O(5) quantum rotors on the simple cubic lattice

Each site of the infinite simple cubic lattice has a unit vector n with 5 components, whose squared angular momentum L² has levels l(l + 3). A site has 6 neighbours.
H = ½ Σ L_i² − 8 Σ_⟨ij⟩ n_i·n_j.
Bound the ground-state energy per site, e.

Bounds are rounded outwards (lower ones down, upper ones up). Gaps come from the printed bounds.

Write the coupling as −24n·γn, where the matrix γ has 1/6 on bonds. Then −1 ≤ γ ≤ 1, and dropping L² gives e ≥ −24. Next give each bond the share |γ_ij| of its ends' kinetic energy. Its ground state is rotation invariant, and there it is |γ_ij| times the pendulum L² − 48 cos θ, with cos θ = n_i·n_j, which is tridiagonal on the zonal harmonics C_l, since cos θ C_l = ((l + 3)C_(l+1) + l C_(l−1))/(2l + 3). Its off-diagonal entries are negative, so putting any positive numbers in place of the C_l bounds it by the least ratio of a row's value to its C_l. Successive ratios C_l/C_(l−1) = 0.643, 0.52, 0.424, 0.349, 0.291, 0.25, 0.272, 1, 1, … give at least −30.92. The shares add up to ½ per site, so e ≥ −15.460.

Completing a square gives L_i² ≥ div F_i − F_i² for any tangent field F_i. For a matrix B = b(γ), let F_i be the part of (Bn)_i tangent to the sphere, and s = n_i·(Bn)_i. Then L_i² ≥ 4(B_ii − s) + s² − (Bn)_i², and s² − 4s ≥ −4. What is left of H is a quadratic form in unit vectors, which its extreme eigenvalue bounds, so
e ≥ 2 tr b − 2 − ½ max(b² + 48γ),
with the trace taken per site and the maximum over −1 ≤ γ ≤ 1. Closed walks give tr γ² = 6/6² = 1/6, tr γ⁴ = 90/6⁴ and tr γ⁶ = 1860/6⁶, while tr γ = tr γ³ = tr γ⁵ = 0.
b = 5.49 − 4.37γ has tr b = 5.49 and b² + 48γ = 30.1401 + 0.0174γ + 19.0969γ² ≤ 49.255, so e ≥ −15.648.
b = 6.89 − 4.03γ − 2.49γ² has tr b = 6.475 and b² + 48γ = 47.4721 − 7.5334γ − 18.0713γ² + 20.0694γ³ + 6.2001γ⁴ ≤ 48.138, so e ≥ −13.119.
b = 6.93 − 3.47γ − 1.93γ² − 1.33γ³ has tr b ≈ 6.60833 and b² + 48γ = 48.0249 − 0.0942γ − 14.7089γ² − 5.0396γ³ + 12.9551γ⁴ + 5.1338γ⁵ + 1.7689γ⁶ ≤ 48.04, so e ≥ −12.804.
The spherical model's b = √(48 − 48γ) has tr b ≥ 6.7529 by Gauss quadrature, so e ≥ −12.495, which is the spin-wave energy less 2, but for rounding and the error of that quadrature.

From above, independent rotors with |ψ|² = exp(κ cos θ) have ⟨cos θ⟩ = m(κ) = I_(5/2)(κ)/I_(3/2)(κ) and energy ½κm − 24m². At κ = 12, m = 0.8409 and e ≤ −11.925. If |ψ|² is the distribution of the directions of correlated Gaussian vectors, the bound is only −10.414.

The table collects the lower bounds, by the degree of b. Gaps to −11.925 are relative to the best trial state's |e|, 11.925.
method | e ≥ | gap | seconds
single bonds | −15.460 | 30% | –
degree 1 | −15.648 | 31% | 0.002
degree 2 | −13.119 | 10% | 0.003
degree 3 | −12.804 | 7.4% | 0.004
degree 5 | −12.570 | 5.4% | 0.008
degree 8 | −12.512 | 4.9% | 0.05
square root | −12.495 | 4.8% | 0.05
So −12.495 ≤ e ≤ −11.925. Second-order perturbation theory gives −(3 × 64)/20 ≈ −9.600, above a trial state. Spin waves give −24 + 2 × 6.753 ≈ −10.49, above a trial state.
The structure factor S(k) averages to n² = 1 over the zone. For k ≠ 0, reflection positivity caps each component's susceptibility at 1/ε, with ε = 48(1 − γ(k)), and its double commutator with H is 4/5. So S(k) ≤ ½√(20/ε), whose average is at most ½√20 × 0.161. The rest, at least 0.63, must sit at k = 0, which proves long-range order.

With N components, the coupling scaled as N(N − 1), and the better lower bound's gap relative to the size of the upper bound:
N | factor | e ≥ (bonds) | e ≥ (square root) | e ≤ | state | gap
2 | 0.1 | −1.659 | −1.458 | −1.364 | product | 6.9%
3 | 0.3 | −4.779 | −4.002 | −3.789 | product | 5.6%
9 | 3.6 | −54.66 | −43.15 | −41.39 | product | 4.3%
16 | 12 | −180.33 | −140.68 | −135.34 | product | 3.9%
32 | 49.6 | −741.00 | −573.36 | −558.37 | Gaussian | 2.7%